Two coupled potential curves

(a) A particle on the line with two internal states has H = −d²/dx² + [[V₁, C], [C, V₂]] (ħ²/2m = 1), with V₁ = 4x², V₂ = 9x² − 2x and C = x/2. Enclose its lowest energy E₀.
(b) As in (a), with C = 2x.

Bounds are rounded outwards (lower ones down, upper ones up). Gaps and percentages come from the rounded numbers as printed.

(a) Each channel obeys −d²/dx² ≥ W′ − W² with a W of its own. So with Uᵢ = Vᵢ + Wᵢ′ − Wᵢ², H ≥ E if U₁ > E and (U₁ − E)(U₂ − E) ≥ C² everywhere.

Take W₁ = W₂ = 2x, and E = 17/10. Then
  U₁ − E = 3/10
  U₂ − E = 5x² − 2x + 3/10
  (U₁ − E)(U₂ − E) − C² = 5x²/4 − 3x/5 + 9/100 = (x − 3/10)² + x²/4
so E₀ ≥ 17/10 = 1.7.

Take W₁ = 2x and W₂ = 5x/2 − 1/2, and E = 15/8. Then
  U₁ − E = 1/8
  U₂ − E = 11x²/4 + x/2 + 3/8
  (U₁ − E)(U₂ − E) − C² = 3x²/32 + x/16 + 3/64 = (3/32)(x + 1/3)² + 7/192
so E₀ ≥ 15/8 = 1.875.

Upper bound. Put exp(−a(x − bᵢ)²/2) in channel i, with overlap exp(−a(b₁ − b₂)²/4). For a = 2, b₁ = 0 and b₂ = 1, the channels' energies are 1 + 1 = 2 and 1 + 9/4 + 7 = 41/4, and their coupling is e^(−1/2)/4. So E₀ ≤ 49/8 − √((33/8)² + 1/(16e)) < 1.9973.

So 1.8750 ≤ E₀ ≤ 1.9973, a gap of 5.8% of the height above the lower adiabatic curve's minimum (2.12). Numerically (uncertified) E₀ ≈ 1.99033. On the same scale the lower bounds 1.7000 and 1.8750 miss it by 14% and 5.4%, and the upper by 0.33%.

(b) Take W₁ = W₂ = 5x/3 − 1/6, and E = 7/6. Then
  U₁ − E = 11x²/9 + 5x/9 + 17/36 = (11/9)(x + 5/22)² + 9/22
  U₂ − E = 56x²/9 − 13x/9 + 17/36
  (U₁ − E)(U₂ − E) − C² = 616x⁴/81 + 137x³/81 − 139x²/108 − 34x/81 + 289/1296 = (616/81)(x² + 137x/1232 − 1/8)² + (5/48)(x − 1)² + 1025x²/2464
so E₀ ≥ 7/6 > 1.16.

For a = 2, b₁ = 0 and b₂ = 1, the channels' energies are 1 + 1 = 2 and 1 + 9/4 + 7 = 41/4, and their coupling is e^(−1/2). So E₀ ≤ 49/8 − √((33/8)² + 1/e) < 1.96.

So 1.16 ≤ E₀ ≤ 1.96, a gap of 36% of the height above the lower adiabatic curve's minimum (2.20). Numerically (uncertified) E₀ ≈ 1.844. On the same scale the lower bound misses it by 31%, and the upper by 5.3%.